Ground-state positivity for a compass model on a graph of five sites and five bonds

Each site has a spin ½ with Pauli matrices X, Y, Z, and a string is a product of these. Without a trial state, bound ⟨O⟩ from below in every ground state, for
  (a) H = −3Z₁Z₂ − X₁X₃ − Y₂Y₃ − Z₃Z₄ − X₄X₅
    O = Z₁Z₂
  (b) H = X₁X₂ − Z₁Z₃ − Y₂Y₃ + X₃X₄ − Z₄Z₅
    O = Z₄Z₅
  (c) H = 2X₁X₂ − 3Z₁Z₃ + 2Y₂Y₃ + 2X₃X₄ − 3Z₄Z₅
    O = −Y₂Y₃
  (d) H = Y₁Y₂ + X₁X₃ + Z₂Z₃ + Y₃Y₄ + 2X₄X₅
    O = −X₄X₅

Lower bounds are rounded down. Percentages come from the rounded numbers as printed.

(a) No operator A can lower a ground state's energy E₀, so ⟨A†[H, A]⟩ = ⟨A†(H − E₀)A⟩ ≥ 0. Write Re for the Hermitian part. A commutator with H has mean 0 in any eigenstate. Take
  A₁ = 6X₁ + 6iY₁Z₂ + X₃ + X₁Y₂Y₃
    [H, A₁] = −36iY₁Z₂ − 36X₁ + 12Z₁Z₂X₃ + 12Y₁X₂Y₃ − 2iY₃Z₄ + 2iX₁Y₂X₃Z₄
    Re(A₁†[H, A₁]) = −432 + 456Z₁Z₂ + 36X₁X₃ + 36Y₂Y₃ + 4Z₃Z₄ − 12Y₁Z₂Y₃Z₄ − 12Z₁X₂X₃Z₄
  i[H, Y₁Z₂X₃]/2 = −3X₁X₃ + Z₁Z₂ + Y₁Z₂Y₃Z₄, whose mean is 0
  i[H, Z₁X₂Y₃]/2 = 3Y₂Y₃ − Z₁Z₂ − Z₁X₂X₃Z₄, whose mean is 0
Let W = Re(A₁†[H, A₁]) + 12(i[H, Y₁Z₂X₃]/2) − 12(i[H, Z₁X₂Y₃]/2), and compare it with O term by term:
operator | coefficient in W | in 480·O
Z₁Z₂ | 456 + 12 − 12·(−1) = 480 | 480
X₁X₃ | 36 + 12·(−3) = 0 | 0
Y₂Y₃ | 36 − 12·3 = 0 | 0
Z₃Z₄ | 4 | 0
Y₁Z₂Y₃Z₄ | −12 + 12 = 0 | 0
Z₁X₂X₃Z₄ | −12 − 12·(−1) = 0 | 0
1 | −432 | 0
So 480·O = W + 432 − 4Z₃Z₄. As ⟨W⟩ ≥ 0 and no string's mean exceeds 1 in size, ⟨O⟩ ≥ (432 − 4)/480 = 107/120 ≥ 0.8916.

Numerically (uncertified) the least mean is 0.927, of which the bound proves 96%.

(b) Squares have nonnegative means in any state. Take
  A₁ = 4X₄ + 3iY₄Z₅
    [H, A₁] = −6X₃Z₄Z₅ − 8iY₄Z₅ − 6X₄
    Re(A₁†[H, A₁]) = −48 − 18X₃X₄ + 50Z₄Z₅
  A₂ = 2Z₄Z₅ + 2X₃X₄ + 3iX₃Y₄Z₅
    A₂†A₂ = 17 + 12X₃X₄ − 12Z₄Z₅
Let W = 2Re(A₁†[H, A₁]) + 3A₂†A₂:
operator | in W | in 64·O
Z₄Z₅ | 2·50 + 3·(−12) = 64 | 64
X₃X₄ | 2·(−18) + 3·12 = 0 | 0
1 | 2·(−48) + 3·17 = −45 | 0
So 64·O = W + 45. As ⟨W⟩ ≥ 0, ⟨O⟩ ≥ 45/64 ≥ 0.7031.

Numerically the least mean is 0.833, of which the bound proves 84%.

(c) Take
  A₁ = 7X₁X₂ + 3iX₁Z₂Y₃ + 4iY₁X₂Z₃
    [H, A₁] = 12Y₂Y₃ − 16Z₁Z₃ − 42iY₁X₂Z₃ − 36X₁X₂ − 28iX₁Z₂Y₃ − 12X₁Z₂Z₃X₄ + 16Y₁X₂Y₃X₄
    Re(A₁†[H, A₁]) = −504 − 100X₁X₂ + 438Z₁Z₃ − 304Y₂Y₃ − 100X₃X₄
  A₂ = 10 + 4X₁X₂ − 7Z₁Z₃ + 5X₃X₄ + 2iZ₁Y₂X₃ + 2iY₂Z₃X₄
    A₂†A₂ = 198 + 80X₁X₂ − 140Z₁Z₃ + 100X₃X₄ + 40X₁X₂X₃X₄ − 16X₁Z₂Z₃X₄ + 48Y₂Y₃
  i[H, X₁Z₂Y₃]/2 = 2Y₂Y₃ − 2X₁X₂ − 2X₁Z₂Z₃X₄, whose mean is 0
  i[H, Z₁Y₂X₃]/2 = 3Y₂Y₃ + 2Z₁Z₃, whose mean is 0
Let W = Re(A₁†[H, A₁]) + A₂†A₂ − 8(i[H, X₁Z₂Y₃]/2) − 149(i[H, Z₁Y₂X₃]/2):
operator | in W | in 719·O
Y₂Y₃ | −304 + 48 − 8·2 − 149·3 = −719 | −719
X₁X₂ | −100 + 80 − 8·(−2) = −4 | 0
Z₁Z₃ | 438 − 140 − 149·2 = 0 | 0
X₃X₄ | −100 + 100 = 0 | 0
X₁X₂X₃X₄ | 40 | 0
X₁Z₂Z₃X₄ | −16 − 8·(−2) = 0 | 0
1 | −504 + 198 = −306 | 0
So 719·O = W + 306 + 4X₁X₂ − 40X₁X₂X₃X₄. Thus ⟨O⟩ ≥ (306 − 4 − 40)/719 = 262/719 ≥ 0.3643.

Numerically the least mean is 0.452, of which the bound proves 81%.

(d) Take
  A₁ = 5Z₄ + 6iY₄X₅ + iY₃X₄
    [H, A₁] = −2X₁Z₃X₄ + 2Z₂X₃X₄ + 10iY₃X₄ − 22Z₄ − 20iY₄X₅
    Re(A₁†[H, A₁]) = −220 − 2X₁X₃ − 2Z₂Z₃ − 28Y₃Y₄ − 232X₄X₅ + 12X₁Z₃Z₄X₅ − 12Z₂X₃Z₄X₅
  i[H, Y₃Z₄X₅]/2 = −X₁Z₃Z₄X₅ + Z₂X₃Z₄X₅ − X₄X₅ + 2Y₃Y₄, whose mean is 0
Let W = Re(A₁†[H, A₁]) + 12(i[H, Y₃Z₄X₅]/2):
operator | in W | in 244·O
X₄X₅ | −232 + 12·(−1) = −244 | −244
X₁X₃ | −2 | 0
Z₂Z₃ | −2 | 0
Y₃Y₄ | −28 + 12·2 = −4 | 0
X₁Z₃Z₄X₅ | 12 + 12·(−1) = 0 | 0
Z₂X₃Z₄X₅ | −12 + 12 = 0 | 0
1 | −220 | 0
So 244·O = W + 220 + 2X₁X₃ + 2Z₂Z₃ + 4Y₃Y₄. Thus ⟨O⟩ ≥ (220 − 2 − 2 − 4)/244 = 53/61 ≥ 0.8688.

Numerically the least mean is 0.939, of which the bound proves 93%.